Certified correlations of the spin-½ Heisenberg chain with a field along z

Each site n ∈ ℤ has a spin Sₙ of length ½ (ħ = 1), and

H = Σₙ [Sₙ·Sₙ₊₁ − 0.5 Sᶻₙ].

Bound the mean of O = SˣₙSˣₙ₊₁ + SʸₙSʸₙ₊₁, averaged over n, in every ground state, and then other correlations.

Bounds, including those on probabilities, are rounded outwards (lower ones down, upper ones up). Widths and probabilities come from the printed bounds.

The spectrum of O runs from −0.5 to 0.5. A matrix-product state of bond dimension χ = 48 has energy at most U = −0.4577 per site. A ground state of H is a trial state for H + tΣₙO, so if that operator's energy is at least L(t), then t⟨O⟩ ≥ L(t) − U.

For t = 2, that operator is the sum of the translates of

K = 0.5 S₁·S₂ + 0.5 S₂·S₃ − 0.05 Sᶻ₁ − 0.4 Sᶻ₂ − 0.05 Sᶻ₃ + Sˣ₁Sˣ₂ + Sʸ₁Sʸ₂ + Sˣ₂Sˣ₃ + Sʸ₂Sʸ₃.

The sectors of K begin at 0.5 for total Sᶻ = −3/2, −1.202 for −½, −(3 + √451)/20 ≈ −1.212 for ½ and 0 for 3/2. So ⟨O⟩ ≥ (−1.212 + 0.4577)/2 ≥ −0.378.

For t = −1, take

K = S₁·S₂ − 0.25 Sᶻ₁ − 0.25 Sᶻ₂ − (Sˣ₁Sˣ₂ + Sʸ₁Sʸ₂).

The sectors of K begin at 0.5 for total Sᶻ = −1, −0.25 for 0 and 0 for 1. So ⟨O⟩ ≤ (−0.25 + 0.4577)/(−1) ≤ −0.207.

Averaged over translations, any state's density matrix on S₁…S₇ has equal marginals on its first and last six spins. Minimizing the energy over all such matrices, at round values of t picked with hindsight from the optimization below, gives:

t | L(t) | ⟨O⟩
−1 | −0.251 | ≤ −0.206
−0.5 | −0.327 | ≤ −0.261
−0.2 | −0.4130 | ≤ −0.223
1 | −0.786 | ≥ −0.329
2 | −1.106 | ≥ −0.325
5 | −2.078 | ≥ −0.325

With t optimized for each side, and shown rounded, the interval closes as follows. Each row rests on separate certificates, which are not printed. At infinite t, H drops out, which leaves a bound on O alone, such as an end of its spectrum. Widths are fractions of the operator's spectral range.

cluster | L(0) | best t (lower, upper) | ⟨O⟩ | width | time
S₁S₂ | −0.75001 | ∞, −1.0 | −0.5 to −0.207 | 29% | 0.04 s
S₁S₂S₃ | −0.520 | ∞, −0.77 | −0.354 to −0.230 | 12% | 0.06 s
S₁…S₄ | −0.50001 | ∞, −0.67 | −0.354 to −0.241 | 11% | 0.08 s
S₁…S₅ | −0.483 | 9.4, −0.63 | −0.333 to −0.260 | 7.3% | 0.1 s
S₁…S₆ | −0.474 | 2.4, −0.57 | −0.331 to −0.263 | 6.8% | 0.2 s
S₁…S₇ | −0.474 | 2.9, −0.59 | −0.324 to −0.263 | 6.1% | 0.5 s

Without any U, S₁…S₇ allows −0.327 to 0.327; with U = −0.281 (χ = 1), −0.327 to −0.032; with U = −0.444 (χ = 2), −0.327 to −0.242; with U = −0.4559 (χ = 4), −0.325 to −0.260.

The same method bounds other means. The last two columns, from the density matrix that gives L(0) and from the trial state, are uncertified.

operator | spectral range | proved on S₁…S₇ | width | at L(0) | trial state
Sₙ·Sₙ₊₁ | 1 | −0.456 to −0.399 | 5.7% | −0.438 | −0.428
Sᶻₙ | 1 | 0.003 to 0.117 | 11% | 0.071 | 0.060
SᶻₙSᶻₙ₊₁ | 0.5 | −0.168 to −0.097 | 14% | −0.133 | −0.134
SˣₙSˣₙ₊₁ + SʸₙSʸₙ₊₁ | 1 | −0.324 to −0.263 | 6.1% | −0.305 | −0.294
SᶻₙSᶻₙ₊₂ | 0.5 | −0.006 to 0.093 | 20% | 0.040 | 0.046
SˣₙSˣₙ₊₂ + SʸₙSʸₙ₊₂ | 1 | 0.073 to 0.213 | 14% | 0.145 | 0.129
SᶻₙSᶻₙ₊₃ | 0.5 | −0.083 to 0.035 | 24% | −0.014 | −0.023
SˣₙSˣₙ₊₃ + SʸₙSʸₙ₊₃ | 1 | −0.211 to −0.048 | 16% | −0.133 | −0.101
SᶻₙSᶻₙ₊₄ | 0.5 | −0.052 to 0.073 | 25% | −0.014 | 0.010

These averages over n have consequences. The spins Sₙ and Sₙ₊₁ are entangled for at least some n, as −0.399 < −0.25, the limit for separable states, and form a singlet with mean probability 64.9 to 70.6%. The spins Sₙ and Sₙ₊₁ are entangled for at least some n, as −0.263 < −0.25. The signs of ⟨SᶻₙSᶻₙ₊₂⟩, ⟨SᶻₙSᶻₙ₊₃⟩ and ⟨SᶻₙSᶻₙ₊₄⟩ stay open.